Choosing moments to bound the energy of a C₁₂H₁₂ non-Kekulé diradical with one square in the Hubbard model

The molecule is C₁₂H₁₂, with the SMILES [CH2]C=C(C=C)C1=CC([CH2])=C1C=C. Its 12 carbons, numbered in that order, have one π orbital each, and the 12 bonds are 1–2–3–4–5, 6–7–8–9, 10–11–12, 3–6, 6–10 and 8–10. The Hamiltonian is H = −t Σ hᵢⱼ + U Σ nᵢ↑nᵢ↓, where hᵢⱼ = Σσ (c†ᵢσ cⱼσ + h.c.) hops along a bond. Here t = 1 and U = 3, so energies are in units of t.

E₀ is the lowest energy of this finite lattice model with 12 π electrons. Which of nine families of constraints raise a lower bound on it most cheaply?

Bounds are rounded outwards (lower ones down, upper ones up), and in the table of candidates, shares between 1.5% and 2% are rounded down. Unless stated otherwise, gaps and percentages come from the printed numbers.

The Hückel levels are ±2.426, ±1.782, ±1.185, ±1, ±0.730 and 0 (twice), so 12 free electrons leave an open shell, with two in the two orbitals at 0, at a total of −14.25. With the interaction, the best determinant found, with Sᶻ = 1, gives E₀ ≤ −6.804, and a Lanczos vector of spin 1 over 853,776 determinants gives E₀ ≤ −7.858. Their difference, 1.054, serves as the correlation energy.

A ground state makes the matrix ⟨A†B⟩ positive semidefinite for A, B in any list of operators, and has ⟨A†(Σnᵢ − 12)⟩ = 0, so the least ⟨H⟩ under these conditions is a lower bound. The first list has 1, cᵢσ, nᵢ, nᵢ↑nᵢ↓, cᵢ↑cᵢ↓, the spins Sᵢ and their adjoints. Averaging over spin rotations, particle–hole conjugation and the symmetry (1↔5, 2↔4) leaves 227 unknown moments, and the bound is −14.248, which up to rounding is no better than dropping the interaction. No state has the optimal moments found. They make atom 2 empty, single and double with probabilities p₀ = 0.000, p₁ = 1.000 and p₂ = 0.000, for which Cauchy–Schwarz limits √(⟨h₁₂⟩² + ⟨h₂₃⟩²) to √(8p₁)(√p₀ + √p₂) = 0.00, yet they have √(1.687² + 0.979²) = 1.95.

At atom 3 the equations of motion are
  [c₃↑, H] = −c₂↑ − c₄↑ − c₆↑ + 3n₃↓c₃↑,
  [n₃↓c₃↑, H] = 3n₃↓c₃↑ − (n₃↓c₂↑ − S⁻₃c₂↓ + c†₂↓c₃↑c₃↓) − (n₃↓c₄↑ − S⁻₃c₄↓ + c†₄↓c₃↑c₃↓) − (n₃↓c₆↑ − S⁻₃c₆↓ + c†₆↓c₃↑c₃↓).
They suggest some of these nine candidates, each taken together with adjoints, spin-rotated images and i ↔ j:
- Hubbard operators: nᵢ↓cᵢ↑ on the 12 atoms
- bond hops: c†ᵢσ cⱼσ′ on the 12 bonds
- spin-dressed electrons: Sᶻᵢcⱼ↑ + S⁻ᵢcⱼ↓ on the 12 bonds
- charge-dressed electrons: nᵢcⱼ↑ on the 12 bonds
- exchange operators: Sᵢ·Sⱼ on the 12 bonds
- spin twists: Sᵢ×Sⱼ on the 12 bonds
- distant spin dressings: Sᶻᵢcₖ↑ + S⁻ᵢcₖ↓ on the 14 pairs i, k two bonds apart
- two-site density matrices: ρ ⪰ 0 on the 12 bonds
- three-site density matrices: ρ ⪰ 0 on the 16 connected triples

Each round tries every candidate left. The table gives the share of the remaining gap that it closes, and in brackets the moments that it adds. Of those that close at least 2% and a third of the round's largest share, the best per added moment is kept. A row ends when its family is kept. We stop after six rounds. Figures for sets whose bounds aren't printed use unrounded values.

candidate | round 1 | round 2 | round 3 | round 4 | round 5 | round 6
Hubbard operators | 85% (69) | 74% (59)
bond hops | 77% (260) | 63% (260) | 9% (260) | 14% (246) | 1.9% (219) | 1% (205)
spin-dressed electrons | 0% (175) | 43% (165) | 57% (249)
charge-dressed electrons | 61% (175) | 38% (165) | 16% (249) | 5% (383) | 8% (519)
exchange operators | 0% (132) | 0% (132) | 0% (132) | 0% (132) | 0% (132) | 0% (132)
spin twists | 0% (48) | 18% (48) | 0.1% (48) | 11% (48) | 2% (48) | 1% (48)
distant spin dressings | 0% (215) | 13% (215) | 33% (307) | 41% (493)
two-site density matrices | 40% (10)
three-site density matrices | 72% (497) | 54% (487) | 26% (464) | 32% (396) | 4% (369) | 9% (301)

round | added | moments | largest block | seconds for the kept set | E₀ ≥ | gap/correlation energy
1 | two-site density matrices | 237 | 11 | 0.2 | −11.698 | 364%
2 | Hubbard operators | 296 | 20 | 0.2 | −8.845 | 94%
3 | spin-dressed electrons | 545 | 40 | 0.5 | −8.284 | 40%
4 | distant spin dressings | 1038 | 63 | 1.1 | −8.111 | 24%
5 | charge-dressed electrons | 1557 | 83 | 3.1 | −8.090 | 22%
6 | three-site density matrices | 1858 | 83 | 7.1 | −8.070 | 20%

The spin-dressed electrons work together with the two-site density matrices: they raise the bound by under 0.001 in round 1, but by 1.650 in round 2. Once the Hubbard operators are in, the gain from bond hops falls from 2.431 to 0.089. Leaving one family out of the final set multiplies its gap by 1.00 (two-site density matrices), 3.0 (Hubbard operators), 1.93 (spin-dressed electrons), 1.22 (distant spin dressings), 1.15 (charge-dressed electrons) and 1.09 (three-site density matrices).

Here are some uncertified moments of the optima found, beside the symmetry-averaged trial state's. Some spin correlations are left out.

moment | round 1 | round 2 | round 6 | trial state
⟨n₁↑n₁↓⟩ | 0.071 | 0.081 | 0.093 | 0.098
⟨n₂↑n₂↓⟩ | 0.071 | 0.121 | 0.128 | 0.131
⟨n₃↑n₃↓⟩ | 0.051 | 0.122 | 0.145 | 0.146
⟨n₆↑n₆↓⟩ | 0.038 | 0.120 | 0.142 | 0.150
⟨n₇↑n₇↓⟩ | 0.038 | 0.081 | 0.102 | 0.105
⟨h₁₂⟩ | 1.391 | 1.381 | 1.371 | 1.407
⟨h₂₃⟩ | 1.192 | 0.934 | 0.883 | 0.842
⟨h₃₆⟩ | 0.956 | 0.931 | 0.996 | 0.964
⟨h₆₇⟩ | 1.049 | 0.968 | 0.935 | 0.947
⟨h₆,₁₀⟩ | 0.806 | 0.796 | 0.803 | 0.782
⟨S₁·S₂⟩ | – | – | −0.453 | −0.466
⟨S₂·S₃⟩ | – | – | −0.193 | −0.165
⟨S₃·S₆⟩ | – | – | −0.231 | −0.210
⟨S₆·S₇⟩ | – | – | −0.228 | −0.236

The mean occupations per one-electron orbital, each rounded on its own, are:

level | round 1 | round 2 | round 6 | trial state
−2.426 | 1.988 | 1.955 | 1.919 | 1.919
−1.782 | 1.930 | 1.922 | 1.893 | 1.882
−1.185 | 1.964 | 1.845 | 1.828 | 1.818
−1.000 | 2.000 | 1.800 | 1.798 | 1.799
−0.730 | 1.985 | 1.698 | 1.757 | 1.744
0.000 | 1.000 | 1.000 | 1.000 | 1.000
0.730 | 0.015 | 0.302 | 0.243 | 0.256
1.000 | 0.000 | 0.200 | 0.202 | 0.201
1.185 | 0.036 | 0.155 | 0.172 | 0.182
1.782 | 0.070 | 0.078 | 0.107 | 0.118
2.426 | 0.013 | 0.045 | 0.081 | 0.081

With the multipliers checked in interval arithmetic, the families kept give −8.070 ≤ E₀ ≤ −7.858. For other values of U, here is the bracket with the first list and Hubbard operators, and the share of it that one more family closes.

U | 1 | 2 | 4 | 8 | 16
E₀ ≤ | −11.642 | −9.522 | −6.584 | −3.815 | −2.004
E₀ ≥ | −12.005 | −10.235 | −7.742 | −5.026 | −2.837
bond hops | 0% | 2% | 4% | 4% | 2%
spin-dressed electrons | 62% | 59% | 56% | 56% | 59%
charge-dressed electrons | 15% | 16% | 16% | 17% | 16%
exchange operators | 0% | 0% | 0% | 0% | 0%
spin twists | 0% | 0% | 0% | 0% | 0%
distant spin dressings | 42% | 37% | 31% | 23% | 13%
two-site density matrices | 0% | 0% | 0% | 0% | 0%
three-site density matrices | 18% | 23% | 29% | 35% | 39%